A strict-correlation bound on the ground state of four electrons hopping on 10 sites in a row

A finite lattice model has four spin-polarized electrons, at most one per site. The sites are at A 0, B 1, C 2, D 3, E 4, F 5, G 6, H 7, J 8, K 9. The Coulomb pair energy 60/r is rounded to w = 60, 30, 20, 15, 12, 10, 9, 8, 7 at distances r = 1, 2, 3, 4, 5, 6, 7, 8, 9. A neutralizing background, −(2/5)Σ_j w_ij, gives the rounded site energies v = A −68, B −90, C −98, D −103, E −105, F −105, G −103, H −98, J −90, K −68. With n_i counting the particles on site i, the Hamiltonian is Ĥ = T + Σ v_i n_i + W, where W is the total repulsion and T hops with amplitude −t = −3 along the bonds AB, BC, CD, DE, EF, FG, GH, HJ, JK. E₀ is its lowest eigenvalue.

Bounds are rounded outwards (lower ones down, upper ones up). Gaps come from the printed numbers.

The pair energies are
   B  C  D  E  F  G  H  J  K
A 60 30 20 15 12 10  9  8  7
B    60 30 20 15 12 10  9  8
C       60 30 20 15 12 10  9
D          60 30 20 15 12 10
E             60 30 20 15 12
F                60 30 20 15
G                   60 30 20
H                      60 30
J                         60

Upper bounds. Without hopping, the best configuration (list of occupied sites) is BDGJ, with repulsion 30 + 12 + 9 + 20 + 12 + 30 = 113 and site energy −386, so E₀ ≤ −273. A trial vector from diagonalizing 210 states gives E₀ ≤ −280.36, with ⟨n⟩ = A 0.07, B 0.90, C 0.04, D 0.72, E 0.27, F 0.27, G 0.72, H 0.04, J 0.90, K 0.07. Gaps are relative to the 7.36 that hopping gains.

Lower bounds. For any potential u, Ĥ = (T + Σ (v_i + u_i) n_i) + (W − Σ u_i n_i). The first part describes free fermions, and is at least the sum of its lowest filled levels, which are rounded down here. The second is classical, and is at least its minimum over the 210 configurations.
1. Take u = 0. The filled levels sum to −109.57 − 106.28 − 103.16 − 100.73 = −419.74. The classical minimum is 87, at ADGK. So E₀ ≥ −332.74 (gap 712%).
2. Take u = −v, which leaves bare hopping. The filled levels sum to −5.76 − 5.05 − 3.93 − 2.50 = −17.24. The classical minimum is 113 − 386 = −273, at BDGJ. So E₀ ≥ −290.24 (gap 134%).
3. Take the mean field of the trial occupations, Σ_{j≠i} w_ij ⟨n_j⟩, rounded and shifted: u = (37, 0, 79, 27, 61, 61, 27, 79, 0, 37). The filled levels sum to −90.28 − 90.28 − 76.47 − 76.41 = −333.44. The classical minimum is 113 − 256 = −143, at ACFH (tied with CEHK). So E₀ ≥ −476.44 (gap 2664%).
4. Maximize over u, which is Kohn–Sham theory with the strictly correlated functional, and round: u = (0, 15, 29, 31, 34, 34, 31, 29, 15, 0). The filled levels sum to −77.56 − 77.38 − 76.15 − 74.35 = −305.44. The classical minimum is 113 − 92 = 21, at ACFH (tied with BDFH, BDFJ, BDGJ, BEGJ, CEGJ and CEHK). So E₀ ≥ −284.44 (gap 55%).

Before u is rounded, mixtures of the free ground states and of the classical minima share one density, A 0.09, B 0.81, C 0.19, D 0.55, E 0.36, F 0.36, G 0.55, H 0.19, J 0.81, K 0.09 (uncertified). The determinant of the filled levels is itself a trial state, with energy at most −273.1. The gap of 4.08 has two sources: the trial vector lies 2.60 above step 4's sum of levels and 1.48 above its classical minimum. Eight of the vector's likeliest configurations are
configuration | repulsion W | Σu | W − Σu above its minimum | probability
BDGJ | 30 + 12 + 9 + 20 + 12 + 30 = 113 | 92 | 0 | 0.385
BDFJ | 30 + 15 + 9 + 30 + 12 + 20 = 116 | 95 | 0 | 0.195
BEGJ | 20 + 12 + 9 + 30 + 15 + 30 = 116 | 95 | 0 | 0.195
ADGJ | 20 + 10 + 8 + 20 + 12 + 30 = 100 | 77 | 2 | 0.033
BDGK | 30 + 12 + 8 + 20 + 10 + 20 = 100 | 77 | 2 | 0.033
ADFJ | 20 + 12 + 8 + 30 + 12 + 20 = 102 | 80 | 1 | 0.020
BEGK | 20 + 12 + 8 + 30 + 12 + 20 = 102 | 80 | 1 | 0.020
BDFH | 30 + 15 + 10 + 30 + 15 + 30 = 130 | 109 | 0 | 0.018

Changing the hopping, with u optimized anew and each gap relative to that hopping's gain:
t | E₀ ≥, with u = 0 | E₀ ≥, best u | E₀ ≤ | gap
1 | −329.5 | −275.33 | −274.42 | 64%
3 | −332.8 | −284.44 | −280.36 | 55%
10 | −361.4 | −322.67 | −312.99 | 24%
30 | −467.6 | −436.78 | −423.52 | 8.8%
100 | −864.6 | −838.45 | −823.38 | 2.7%